The vorticity at which a superconducting disc nucleates in a non-uniform field

The linearized Ginzburg–Landau operator H = (−i∇ − A)² acts on the continuum disc r < 1, with ∂ψ/∂r = 0 at r = 1. The field is B = 8 − 16r², plus a line of 0.5 flux quanta at the centre, where ψ vanishes, so A_φ = 0.5/r + 4r − 4r³. Which angular factor e^(imφ) has the lowest level E, and what is E?

Bounds are rounded outwards (lower ones down, upper ones up). Gaps come from the printed numbers.

The enclosed flux is Φ = 0.5 + 4r² − 4r⁴ quanta, and sector m has the potential (m − Φ)²/r². Since 0.5 ≤ Φ ≤ 1.5, any m < 0 or m > 2 has a higher potential everywhere than the nearer of those two, and can't be lowest. Put x = r² and write the radial function as r^|m − 0.5| f(x). For f > 0 obeying the boundary conditions, a sector's lowest level lies within the range of Hf/f (Barta). When its numerator and denominator are expanded in x^j(1 − x)^(n − j), with n the larger degree, Hf/f is a weighted mean of the ratios of their coefficients. Numerical solutions suggest separating the sectors at 2.1.

m = 1: Hf = −4x f″ − 6f′ − (4 − 20x + 32x² − 16x³)f, with f′(1) = −(1/4)f(1).
  f = 5 − 2x + 3x² − 3x³ + x⁴, f′ = −2 + 6x − 9x² + 4x³,
  Hf/f = (−8 + 48x − 86x² + 144x³ − 192x⁴ + 164x⁵ − 80x⁶ + 16x⁷)/(5 − 2x + 3x² − 3x³ + x⁴).
The ratios are −8/5 ≈ −1.60, −8/33 ≈ −0.24, 34/96 ≈ 0.35, 154/157 ≈ 0.98, 204/154 ≈ 1.32, 144/90 ≈ 1.60, 50/29 ≈ 1.72, 6/4 ≈ 1.50, all below 2.1.

m = 0: Hf = −4x f″ − 6f′ + (4 + 12x − 32x² + 16x³)f, with f′(1) = −(1/4)f(1).
  f = 4 + x − x², f′ = 1 − 2x,
  Hf/f = (10 + 72x − 120x² + 20x³ + 48x⁴ − 16x⁵)/(4 + x − x²).
The ratios are 10/4 ≈ 2.50, 122/21 ≈ 5.81, 268/43 ≈ 6.23, 192/43 ≈ 4.47, 66/21 ≈ 3.14, 14/4 ≈ 3.50, all above 2.1.

m = 2: Hf = −4x f″ − 10f′ − (12 − 28x + 32x² − 16x³)f, with f′(1) = −(3/4)f(1).
  f = 23 − 34x + 38x² − 31x³ + 15x⁴ − 3x⁵, f′ = −34 + 76x − 93x² + 60x³ − 15x⁴,
  Hf/f = (64 − 12x − 470x² + 1572x³ − 2418x⁴ + 2056x⁵ − 1060x⁶ + 336x⁷ − 48x⁸)/(23 − 34x + 38x² − 31x³ + 15x⁴ − 3x⁵).
The ratios are 64/23 ≈ 2.78, 500/150 ≈ 3.33, 1238/444 ≈ 2.79, 2084/771 ≈ 2.70, 2452/850 ≈ 2.88, 1868/605 ≈ 3.09, 810/271 ≈ 2.99, 180/70 ≈ 2.57, 20/8 ≈ 2.50, all above 2.1.

So the ground state has m = 1. Polynomials fitted to flatten Hf/f about the numerical energies, checked exactly, for it and for m = 2, which lies about 1.92 higher:
degree | E ≥ | E ≤ | m = 2 level ≥ | ≤ | E's gap/splitting | seconds
3 | 0.1 | 1.6 | 1.2 | 4.0 | 0.78 | 0.01
4 | 0.80 | 1.00 | 2.49 | 3.12 | 0.10 | 0.01
6 | 0.902 | 0.914 | 2.814 | 2.838 | 0.0063 | 0.01
8 | 0.90806 | 0.90828 | 2.82560 | 2.82621 | 1.1e-4 | 0.03
11 | 0.90817343 | 0.90817406 | 2.8259059 | 2.8259075 | 3.3e-7 | 0.04

The candidate sectors' lowest levels are about 4.276 (m = 0), 0.908 (m = 1) and 2.826 (m = 2).

The lowest sector as B is scaled, with the flux line fixed:
factor | m | lower | upper
0.3 | 1 | 0.9522 | 0.9523
0.55 | 1 | 0.7901 | 0.7902
0.85 | 1 | 0.8101 | 0.8102
1 | 1 | 0.9081 | 0.9082
1.1 | 1 | 1.0059 | 1.0060
So E is lower at factor 0.55 than at 0.3, although the field is stronger.